A one-particle bond with moving nuclei: masses 24, 12 and 1 and charges 1/2, 1/2 and −1

In the 3D continuum (ħ = 1), three particles with masses 24, 12 and 1 and charges 1/2, 1/2 and −1 have
H = p₁²/48 + p₂²/24 + p₃²/2 + 1/(4r₁₂) − 1/(2r₁₃) − 1/(2r₂₃).
E is the bottom of the spectrum at zero total momentum.

Final and intermediate bounds are rounded outwards (lower ones down, upper ones up) unless uncertified, with their coefficients and those of P rounded in the safe direction. The gap comes from the printed bounds.

1. Trial states. Any state's mean energy bounds E from above. With R = r₁₂, take ψ² = Rⁿ exp(−r₁₃ − r₂₃ − (b − 1)R). Integrating out particle 3 leaves R the weight (3 + 3R + R²)Rⁿ⁺²e^(−bR), and a factor 1/r₁₃ replaces the bracket by 3 + 3R. Below, the integrals are in units of n!/bⁿ⁺¹. By parts, ψ = e^(−F) has ⟨pᵢ²⟩ = ⟨∇ᵢ²F⟩/2. With ⟨1/r₂₃⟩ = ⟨1/r₁₃⟩, that gives ⟨p₃²⟩ = ⟨1/r₁₃⟩ and ⟨p₁²⟩ = ⟨p₂²⟩ = ⟨2/r₁₃ + 2(b − 1)/R − n/R²⟩/4. The kinetic energy is T = (17/32)⟨1/r₁₃⟩ + (2(b − 1)⟨1/R⟩ − n⟨1/R²⟩)/64, and the net attraction is V = ⟨1/r₁₃⟩ − (1/4)⟨1/R⟩. The best dilation gives −V²/(4T). A scan up to n = 24 suggests the last of these:
n = 0, b = 1.6: the norm is 6/1.6² + 18/1.6³ + 24/1.6⁴ ≈ 10.40039, and ⟨1/r₁₃⟩ ≈ (6/1.6² + 18/1.6³)/10.40039 ≈ 0.647887 and ⟨1/R⟩ ≈ (3/1.6 + 6/1.6² + 6/1.6³)/10.40039 ≈ 0.546479.
So T ≤ 0.35444, V ≥ 0.51126 and E ≤ −0.51126²/(4·0.35444) ≤ −0.18436.
n = 1, b = 2.1: the norm is 18/2.1² + 72/2.1³ + 120/2.1⁴ ≈ 18.02644, and ⟨1/r₁₃⟩ ≈ (18/2.1² + 72/2.1³)/18.02644 ≈ 0.657710, ⟨1/R⟩ ≈ (6/2.1 + 18/2.1² + 24/2.1³)/18.02644 ≈ 0.528684 and ⟨1/R²⟩ ≈ (3 + 6/2.1 + 6/2.1²)/18.02644 ≈ 0.400394.
So T ≤ 0.36133, V ≥ 0.52553 and E ≤ −0.52553²/(4·0.36133) ≤ −0.19108.
n = 4, b = 3.6: the norm is 90/3.6² + 630/3.6³ + 1680/3.6⁴ ≈ 30.44982, and ⟨1/r₁₃⟩ ≈ (90/3.6² + 630/3.6³)/30.44982 ≈ 0.671516, ⟨1/R⟩ ≈ (15/3.6 + 90/3.6² + 210/3.6³)/30.44982 ≈ 0.512717 and ⟨1/R²⟩ ≈ (3 + 15/3.6 + 30/3.6²)/30.44982 ≈ 0.311381.
So T ≤ 0.37894, V ≥ 0.54333 and E ≤ −0.54333²/(4·0.37894) ≤ −0.19475.

2. Fixed nuclei, from below. Dropping p₁² and p₂² can only lower E (Brattsev and Epstein). With r₁ and r₂ for r₁₃ and r₂₃, in units of length 2, E is at least 1/4 times the least value of ε + 0.5/R, where ε is the lowest level of h = −∇²/2 − 1/r₁ − 1/r₂ with centres R apart. Put ξ = (r₁ + r₂)/R, η = (r₂ − r₁)/R, x = η² and ψ = (ξ + c)^σ·e^(−pξ)P(x), with σ = 2R/(2p) − 1. Then hψ/ψ + 2p²/R² = (GP/P − f)/(2r₁r₂), where y = 1/(ξ + c),
f = σ[2pc + σ + 1 − 2(p(c² − 1) + cσ)y + (σ − 1)(c² − 1)y²] and GP = (1 − x)(p²P − 2P′ − 4xP″) + 4xP′.
By Barta's inequality, P > 0 and GP ≥ P·max f prove that h is at least −2p²/R². P comes from the power series, and a polynomial is nonnegative on [0, 1] if its coefficients' running sums are.
R = 0.78, p = 0.692: σ = 1.56/1.384 − 1 ≈ 0.12717, and c = 0.93 gives f ≤ 0.3071 − 0.0063y + 0.0150y² ≤ 0.3079 for 0 < y ≤ 1/1.93. P = 1 + 0.085x has GP − 0.3079P = 0.000964 + 0.04566794x − 0.04070344x² ≥ 0. So R²ε ≥ −0.957728.
R = 1.3, p = 1.07: σ = 2.6/2.14 − 1 ≈ 0.21495, and c = 0.9 gives f ≤ 0.676 + 0.005y + 0.033y² ≤ 0.688 for 0 < y ≤ 1/1.9. P = 1 + 0.22x has GP − 0.688P = 0.0169 + 0.275618x − 0.251878x² ≥ 0. So R²ε ≥ −2.2898.
R = 2.9, p = 1.99: σ = 5.8/3.98 − 1 ≈ 0.45729, and c = 0.9 gives f ≤ 2.305 − 0.030y + 0.048y² ≤ 2.305 for 0 < y ≤ 1/1.9. P = 1 + 0.82x + 0.19x² has GP − 2.305P = 0.0151 + 0.037082x + 0.867187x² − 0.752419x³ ≥ 0. So R²ε ≥ −7.9202.

3. Between those distances. R²ε is concave, since in units of R the operator R²h is linear in R. So it lies above its chords, and for U = ε + 0.5/R:
R ≤ 0.50: the united atom gives R²ε ≥ −2R², and U ≥ −1.
0.50 to 0.78: R²ε ≥ 0.317 − 1.635R, so U ≥ 0.317/R² − 1.135/R ≥ −1.016, with the minimum at R ≈ 0.559.
0.78 to 1.3: R²ε ≥ 1.040 − 2.562R, so U ≥ 1.040/R² − 2.062/R ≥ −1.023, with the minimum at R ≈ 1.01.
1.3 to 2.9: R²ε ≥ 2.284 − 3.519R, so U ≥ 2.284/R² − 3.019/R ≥ −0.998, with the minimum at R ≈ 1.51.
R ≥ 2.9: ε rises with R (Lieb and Simon), so U ≥ −7.9202/2.9² ≥ −0.942.
So E ≥ −(1/4)·1.023 = −0.25575.

Result: −0.25575 ≤ E ≤ −0.19475. The gap is 31.3% of the trial state's total binding, 0.19475. The continuum starts with the atom of particles 1 and 3, at −0.96·(1/2)²/2 = −0.12. So the system is bound by at least 0.07475, against 0.06436 from n = 0. The exact fixed-nucleus curve, which guided each R and p, would give −0.238 as the lower bound (uncertified).